Proving the ground-state spin of a seven-site cluster with 12 bonds as a site energy varies

The seven sites have one orbital each, and the 12 bonds are 1–2–…–7, 1–5, 1–7, 2–5, 2–7, 3–6 and 4–7. The Hamiltonian is H = −t Σ hᵢⱼ + U Σ nᵢ↑nᵢ↓, where hᵢⱼ = Σσ (c†ᵢσ cⱼσ + h.c.) hops along a bond. Here t = 1 and U = 4, so energies are in units of t.

Let H(λ) be this Hamiltonian with the energy of sites 4 and 6 lowered by λ. E(S) is the finite model's lowest energy with four electrons and total spin S. Which spin is lowest at each point of 0 ≤ λ ≤ 6?

Lower bounds are rounded down, intervals where the spin is proved are rounded inwards, and those that contain a crossing outwards. Percentages come from the printed intervals.

Values on a grid prove nothing in between, but each E is a minimum of functions linear in λ, and so is concave. It therefore lies above the chord through any two lower bounds, between their points, and below the straight line ⟨H(λ)⟩ of any one trial state, whose slope is that state's occupation of the shifted sites, with a minus sign. The lower bounds below come from verified Cholesky factorizations (the numbers of multiplets are 196 for S = 0 and 210 for S = 1; 0.4 s in all), and the lines from the lowest state at each point, rounded upwards.

λ | E(0) ≥ | line above E(0) | E(1) ≥ | line above E(1) | other spins ≥
0 | −7.1862 | −7.1861 − 1.1627λ | −6.8017 | −6.8016 − 1.5914λ | −4.3577
1 | −8.4978 | −7.0244 − 1.4733λ | −8.4945 | −6.7058 − 1.7886λ | −6.0751
1.015 | −8.5200 | −7.0192 − 1.4785λ | −8.5214 | −6.7031 − 1.7912λ | −6.1015
2 | −10.1393 | −6.5356 − 1.8017λ | −10.3642 | −6.4757 − 1.9441λ | −7.8726
4 | −14.3347 | −4.6349 − 2.4249λ | −14.5165 | −5.6801 − 2.209λ | −11.6186
4.6 | −15.8589 | −3.6395 − 2.6563λ | −15.8673 | −5.3136 − 2.2942λ | −12.7671
4.62 | −15.9121 | −3.6042 − 2.664λ | −15.9133 | −5.3003 − 2.2971λ | −12.8055
6 | −19.9218 | −1.2026 − 3.1198λ | −19.2212 | −4.253 − 2.4946λ | −15.4739

The lines above E(1) from λ = 2 and 4 meet at λ ≈ 3.0034, at a height of −12.3146. The nearest rival chord, under E(0), is at −12.2441 there and clears both ends too, so S = 1 on that whole interval. Between λ = 0 and 1, the chord under E(1) minus the line −7.1861 − 1.1627λ above E(0) goes from 0.3844 to −0.1457, which gives S = 0 from 0 up to 0.725. Between λ = 2 and 1.015, the chord under E(0) minus the line −6.4757 − 1.9441λ above E(1) goes from 0.2246 to −0.0710385, which gives S = 1 from 2 down to 1.252. The points were chosen one at a time, each near the middle of a long stretch that was still open. Using every interval's chords and the lines from its two ends, they decide this much:

point added | proved | share of the range left open
0 and 6 | S = 0 on (0, 0.42) and (5.34, 6) | 82%
4 | S = 0 on (0, 0.5) and (5.09, 6); S = 1 on (3.58, 4.31) | 64%
2 | S = 0 on (0, 0.62) and (5.09, 6); S = 1 on (1.52, 4.31) | 28%
1 | S = 0 on (0, 1) and (5.09, 6); S = 1 on (1.03, 4.31) | 14%
4.6 | S = 0 on (0, 1.008) and (4.634, 6); S = 1 on (1.024, 4.613) | 0.62%
4.62 | S = 0 on (0, 1.008) and (4.626, 6); S = 1 on (1.024, 4.621) | 0.35%
1.015 | S = 0 on (0, 1.0101) and (4.6254, 6); S = 1 on (1.0111, 4.6213) | 0.085%

The singlet and the triplet cross somewhere in 1.0101 ≤ λ ≤ 1.0111. At λ = 1.015 their lines' slopes are −1.4785 and −1.7912, so raising λ favours the triplet. The triplet and the singlet cross somewhere in 4.6213 ≤ λ ≤ 4.6254. At λ = 4.62 their lines' slopes are −2.2971 and −2.664, so raising λ favours the singlet.